Cutting a 12-site piece of the triangular lattice into fragments: lower bounds in the Hubbard model

The sites, with one orbital each, lie on a triangular grid:

 1   2
   3   4       5   6
 7   8   9  10  11
      12

The 19 nearest-neighbour bonds are 1–2–3–4, 5–6, 7–8–9–10–11, 1–3, 2–4, 3–7, 3–8, 4–8, 4–9, 5–10, 5–11, 6–11, 8–12 and 9–12. The Hamiltonian is H = −t Σ hᵢⱼ + U Σ nᵢ↑nᵢ↓, where hᵢⱼ = Σσ (c†ᵢσ cⱼσ + h.c.) hops along a bond. Here t = 1 and U = 8, so energies are in units of t.

We bound E₀, the lowest energy of this finite lattice model with six electrons, using interacting pieces of at most six sites.

Bounds are rounded outwards (lower ones down, upper ones up, after a tiny safety margin that can shift even round values), unless marked “about”. Gaps and percentages come from the printed numbers.

From above, the best determinant found, with Sᶻ = 1, gives −10.566 and a Lanczos vector of spin 0 over 48,400 determinants gives E₀ ≤ −12.783, with a hopping energy of −14.3. For a lower bound, put xᵢ = nᵢ − 1 and qᵢ = xᵢ²/2. Since Σxᵢ = −6, the on-site terms equal 8Σqᵢ − 24, and any multiple μ(Σxᵢ + 6) can be subtracted. If H is cut into pieces, E₀ is at least the sum of their lowest eigenvalues, each taken over all electron numbers N and spins S (Anderson's bound).

Start with the bonds. Each term is shared equally among those of the 19 pieces that contain it. Here μ = −5.4, which leaves a constant of 8.4. Like pieces share a row.

piece | how many | N, S | energy ≥
−h₁₂ + 4q₁ + (8/3)q₂ + 2.7x₁ + 1.8x₂ | 3 | 1, 1/2 | −1.5902
−h₁₃ + 4q₁ + 1.6q₃ + 2.7x₁ + 1.08x₃ | 4 | 1, 1/2 | −1.5119
−h₂₃ + (8/3)q₂ + 1.6q₃ + 1.8x₂ + 1.08x₃ | 1 | 1, 1/2 | −1.3777
−h₂₄ + (8/3)q₂ + 2q₄ + 1.8x₂ + 1.35x₄ | 2 | 1, 1/2 | −1.4101
−h₃₄ + 1.6q₃ + 2q₄ + 1.08x₃ + 1.35x₄ | 3 | 1, 1/2 | −1.3157
−h₃₈ + 1.6(q₃ + q₈) + 1.08(x₃ + x₈) | 1 | 2, 0 | −1.3541
−h₄₉ + 2(q₄ + q₉) + 1.35(x₄ + x₉) | 1 | 1, 1/2 | −1.3501
−h₅,₁₀ + (8/3)(q₅ + q₁₀) + 1.8(x₅ + x₁₀) | 3 | 1, 1/2 | −1.4667
−h₉,₁₂ + 2q₉ + 4q₁₂ + 1.35x₉ + 2.7x₁₂ | 1 | 1, 1/2 | −1.5402

So E₀ ≥ 8.4 − 3×1.5902 − 4×1.5119 − 1.3777 − 2×1.4101 − 3×1.3157 − 1.3541 − 1.3501 − 3×1.4667 − 1.5402 = −19.2077. The pieces' ground states disagree: ⟨q₃⟩ is 0.157 in {3, 8} but 0.241 in {3, 4} (the symmetry-averaged trial state has 0.240). Moving a little of a term to the piece where it contributes the higher energy raises the sum.

The next table tunes the shares, then adds a free-electron piece that spans the whole graph (its minimum is −Σ|one-electron levels|), and then lets overlapping pieces trade terms Sᵢ·Sⱼ, xᵢxⱼ and longer hops that cancel in the sum. Each entry has its own tuned μ. A piece that lies inside a larger one is dropped. A linking piece is a bond that those rings miss, with its neighbours if that makes at most six.

pieces | how many | sites in each | equal | tuned | free piece | trades | gap/hopping energy | seconds
bonds | 19 | 2 | −19.21 | −19.01 | −15.79 | −15.79 | 21% | 3.3
stars (a site and its neighbours) | 6 | 4–6 | −14.48 | −13.55 | −13.53 | −13.30 | 3.6% | 11
connected triples | 32 | 3 | −17.78 | −16.67 | −14.66 | −14.02 | 8.7% | 11
triangles with linking pieces | 9 | 2–3 | −17.14 | −16.80 | −14.68 | −14.67 | 13% | 1.7
connected sets of four | 50 | 4 | −17.24 | −15.81 | −14.56 | −13.63 | 5.9% | 85
fused triangles (joined in pairs where they share a bond) with linking pieces | 7 | 2–4 | −16.48 | −16.01 | −14.64 | −14.10 | 9.2% | 1.9

For the stars, the three steps remove 55%, 1% and 14% of the equal shares' gap. Without the free piece, the tuned bonds, connected triples and triangles with linking pieces do worse than simply dropping U, which gives about −16.07.

Here is a whole certificate on the stars, with the shares from the column “tuned” rounded. Here μ = −4.1, which leaves a constant of 0.6. One piece is left with no terms. A piece's slack is its mean in the trial state less its bound.

piece | copies | N, S | energy ≥ | slack
−(h₁₂ + h₁₃ + h₂₃ + h₂₄) − 0.45h₃₄ − 0.83h₃₇ − 0.53h₃₈ − 0.55h₄₈ − 0.12h₇₈ + 8(q₁ + q₂) + 6.64q₃ + 4.08q₄ + 3.45q₇ + 1.14q₈ + 4.1(x₁ + x₂) + 3.34x₃ + 2.07x₄ + 1.79x₇ + 0.66x₈ | 1 | 3, 1/2 | −4.536 | 0.106
−0.55h₃₄ − 0.17h₃₇ − 0.47h₃₈ − 0.38h₄₈ − 0.64(h₄₉ + h₈₉) − 0.88h₇₈ − 0.9h₈,₁₂ − 0.46h₉,₁₂ + 1.36q₃ + 3.17q₄ + 4.55q₇ + 5.96q₈ + 3.16q₉ + 5.17q₁₂ + 0.76x₃ + 1.73x₄ + 2.31x₇ + 3.16x₈ + 1.58x₉ + 2.77x₁₂ | 1 | 3, 1/2 | −3.660 | 0.184
−0.07h₄₈ − 0.36(h₄₉ + h₈₉) − 0.1h₈,₁₂ − 0.64h₉,₁₀ − 0.54h₉,₁₂ + 0.75q₄ + 0.9q₈ + 4.3q₉ + 1.47q₁₀ + 2.83q₁₂ + 0.3x₄ + 0.28x₈ + 2.37x₉ + 0.73x₁₀ + 1.33x₁₂ | 1 | 3, 1/2 | −1.430 | 0.244
−(h₅₆ + h₆,₁₁) − 0.41(h₅,₁₀ + h₁₀,₁₁) − 0.89h₅,₁₁ + 6.32(q₅ + q₁₁) + 8q₆ + 1.54q₁₀ + 3.25(x₅ + x₁₁) + 4.1x₆ + 0.35x₁₀ | 1 | 2, 0 | −2.957 | 0.037
−0.59(h₅,₁₀ + h₁₀,₁₁) − 0.11h₅,₁₁ − 0.36h₉,₁₀ + 1.68(q₅ + q₁₁) + 0.54q₉ + 4.99q₁₀ + 0.85(x₅ + x₁₁) + 0.15x₉ + 3.02x₁₀ | 1 | 2, 0 | −1.570 | 0.199

So E₀ ≥ 0.6 − 4.536 − 3.660 − 1.430 − 2.957 − 1.570 = −13.553. The slacks add up to 0.770, which is this certificate's gap, and 32% of that lies in the piece on {4, 8, 9, 10, 12}. The best entry in the table of all the cuts gives −13.30 ≤ E₀ ≤ −12.783.